Four-photon Rabi model with a Kerr term: can a converged truncation be trusted?

A doublet (σz = ±1, σ₊ = σ₋† = |↑⟩⟨↓|) couples to an untruncated oscillator a. In units of a's quantum,
H = a†a + 1.5σz + 0.002a†²a² + 0.002(a⁴ + a†⁴)(σ₊ + σ₋).
Among the states that H connects to |0,↓⟩ (no quanta), the lowest level seems to settle when a few are kept. Is that plateau the sector's ground energy?

Bounds are rounded outwards (lower ones down, upper ones up).

a⁴σ₊ annihilates |0,↓⟩, and a†⁴σ₊ and a†⁴σ₋ alternately generate |0,↓⟩, |4,↑⟩, |8,↓⟩, |12,↑⟩, |16,↓⟩, …. In this chain d(n) = ⟨n|H|n⟩ and β(n) = ⟨n−1|H|n⟩², counting sites from 0.
|8j,↓⟩: d(2j) = 8j − 1.5 + 0.002(8j)(8j−1) = 0.128j² + 7.984j − 1.5, β(2j) = 0.000004(8j)(8j−1)(8j−2)(8j−3).
|8j+4,↑⟩: d(2j+1) = (8j+4) + 1.5 + 0.002(8j+4)(8j+3) = 0.128j² + 8.112j + 5.524, β(2j+1) = 0.000004(8j+4)(8j+3)(8j+2)(8j+1).
Thus d = −1.5, 5.524, 6.612, 13.764, 14.98, 22.26, 23.604, 31.012, … and β = 0, 0.000096, 0.00672, 0.04752, 0.17472, 0.46512, 1.020096, 1.9656, ….

Cut after sites 1, 2, 3, 4, 6 and 8, the chain gives the upper bounds −1.50001366, −1.50001366, −1.50001366, −1.50001366, −1.50001366 and −1.50001366.

Further along, a flat wave of alternating sign has about this energy:
n | (d(n) + d(n+1))/2 | β(n+1) | β(n+2) | mean d minus both √β
2 | 10.188 | 0.04752 | 0.17472 | 9.55
4 | 18.62 | 0.46512 | 1.020096 | 16.9
10 | 45.452 | 13.032096 | 18.67968 | 37.5
20 | 95.292 | 185.232096 | 223.86144 | 66.7
40 | 214.172 | 2788.896096 | 3073.81536 | 106
100 | 724.412 | 104982.480096 | 109218.35232 | 69.9
200 | 2086.812 | 1658969.760096 | 1692293.97792 | −502
400 | 6731.612 | 26378598.720096 | 26642961.06912 | −3566
1000 | 36026.012 | 1026562240.800096 | 1030672081.06272 | −28118

Far out, d grows as 0.128j² and √β as 0.128j². Put the amplitudes 1, −1, … on the 4 sites from n = 2j, which have three links between them. The energy is (Σd − 2Σ√β)/4:
j | Σd | Σ√β ≥ | energy ≤
20 | 883.28 | 166.38 | 137.7
100 | 8414.8 | 3902.7 | 152.4
200 | 27045.2 | 15485.1 | −981.2
400 | 95026 | 61689.9 | −7088.4
2000 | 2113432.4 | 1537248.3 | −240266.0
Its leading term is (0.128 − 6·0.128/4)j² ≈ −0.0640j², which tends to −∞. So H has no lower bound in this sector, and −1.50001366 is not a ground-state energy.

Longer cuts give −1.50001366 after site 90, −66.03 after site 150 and −1502 after site 300.